Keeping one direction of a positive remainder for a linear rotor in an axial field

(a) A linear rotor has H = L² + V with V = −6 cos θ − 4 cos³θ, in units of its rotational constant. E₀ is its lowest energy with L_z = 2. Compare V with a solvable potential, then improve that bound by the Cauchy–Schwarz inequality.
(b) As in (a), with V = −6 cos θ − 6 cos³θ.

Bounds are rounded outwards (lower ones down, upper ones up). Percentages come from the rounded numbers as printed.

(a) Writing ψ = f(θ) sin²θ e^(2iϕ) turns H into −∇² + V on f, where ∇²f = f″ + 5f′ cot θ, with weight sin⁵θ, and V gains the constant 6. With c = cos θ ∈ [−1, 1] and the constant 6 included, V = −4c³ − 6c + 6.

Without V, H₀ has the levels n(n + 5), with φ = 1 at energy e₀ = 0 and a gap Δ = 6 above it. The remainder P = V + 4 is nonnegative,
  V + 4 = −4c³ − 6c + 10 = (1 − c)[4(c + 1/2)² + 9] ≥ 0
and dropping it gives E₀ ≥ −4.

Keep instead P ≥ |Pφ⟩⟨Pφ|/⟨P⟩ and H₀ ≥ e₀ + Δ(1 − |φ⟩⟨φ|). Their sum exceeds e₀ by at least the lower eigenvalue δ of a 2 × 2 matrix on the span of φ and Pφ, with trace Δ + ⟨P²⟩/⟨P⟩ and determinant Δ⟨P⟩. Averaging over the normalized measure, ⟨cⁿ⁺²⟩/⟨cⁿ⟩ = (n + 1)/(n + 7) and odd moments vanish, so ⟨c²⟩ = 1/7, ⟨c⁴⟩ = 1/21 and ⟨c⁶⟩ = 5/231. Then
  ⟨P⟩ = ⟨−4c³ − 6c + 10⟩ = 10
  ⟨P²⟩ = ⟨16c⁶ + 48c⁴ − 80c³ + 36c² − 120c + 100⟩ = 80/231 + 16/7 + 36/7 + 100 = 24896/231
  trace = 6 + (24896/231)/10 = 19378/1155 and determinant = 60
so E₀ ≥ −4 + δ = −4 + 9689/1155 − √((9689/1155)² − 60) > 1.16. From above, φ itself gives E₀ ≤ −4 + 10 = 6.

Take f = 1 + c + c², so that f′ = (−2c − 1) sin θ. With the same moments,
  norm = ⟨c⁴ + 2c³ + 3c² + 2c + 1⟩ = 1/21 + 3/7 + 1 = 31/21
  kinetic = ⟨−4c⁴ − 4c³ + 3c² + 4c + 1⟩ = −4/21 + 3/7 + 1 = 26/21
  potential = ⟨−4c⁷ − 8c⁶ − 18c⁵ − 14c⁴ − 10c³ + 6c² + 6c + 6⟩ = −40/231 − 2/3 + 6/7 + 6 = 1390/231
and E₀ ≤ (26/21 + 1390/231)/(31/21) = 1676/341 < 4.92.

So 1.16 ≤ E₀ ≤ 4.92, a gap of 25% of the height above the bottom of the well (14.8). Numerically (uncertified) E₀ ≈ 4.774. On the same scale the lower bounds −4.00 and 1.16 miss it by 59% and 24%, and the upper bounds 6.00 and 4.92 by 8.3% and 0.99%. The projection recovers 59% of what dropping P lost. Temple's inequality can't use this φ and this gap, because ⟨P⟩ ≥ Δ.

(b) With c = cos θ ∈ [−1, 1] and the constant 6 included, V = −6c³ − 6c + 6.

Without V, H₀ has the levels n(n + 5), with φ = 1 at energy e₀ = 0 and a gap Δ = 6 above it. The remainder P = V + 6 is nonnegative,
  V + 6 = −6c³ − 6c + 12 = (1 − c)[6(c + 1/2)² + 21/2] ≥ 0
and dropping it gives E₀ ≥ −6.

Averaging over the normalized measure, ⟨cⁿ⁺²⟩/⟨cⁿ⟩ = (n + 1)/(n + 7) and odd moments vanish, so ⟨c²⟩ = 1/7, ⟨c⁴⟩ = 1/21 and ⟨c⁶⟩ = 5/231. Then
  ⟨P⟩ = ⟨−6c³ − 6c + 12⟩ = 12
  ⟨P²⟩ = ⟨36c⁶ + 72c⁴ − 144c³ + 36c² − 144c + 144⟩ = 60/77 + 24/7 + 36/7 + 144 = 11808/77
  trace = 6 + (11808/77)/12 = 1446/77 and determinant = 72
so E₀ ≥ −6 + δ = −6 + 723/77 − √((723/77)² − 72) > −0.64. From above, φ itself gives E₀ ≤ −6 + 12 = 6.

Take f = 1 + 2c + c², so that f′ = (−2c − 2) sin θ. With the same moments,
  norm = ⟨c⁴ + 4c³ + 6c² + 4c + 1⟩ = 1/21 + 6/7 + 1 = 40/21
  kinetic = ⟨−4c⁴ − 8c³ + 8c + 4⟩ = −4/21 + 4 = 80/21
  potential = ⟨−6c⁷ − 24c⁶ − 42c⁵ − 42c⁴ − 18c³ + 12c² + 18c + 6⟩ = −40/77 − 2 + 12/7 + 6 = 400/77
and E₀ ≤ (80/21 + 400/77)/(40/21) = 52/11 < 4.73.

So −0.64 ≤ E₀ ≤ 4.73, a gap of 33% of the height above the bottom of the well (16.5). Numerically (uncertified) E₀ ≈ 4.526. On the same scale the lower bounds −6.00 and −0.64 miss it by 64% and 31%, and the upper bounds 6.00 and 4.73 by 8.9% and 1.2%. The projection recovers 51% of what dropping P lost. Temple's inequality can't use this φ and this gap, because ⟨P⟩ ≥ Δ.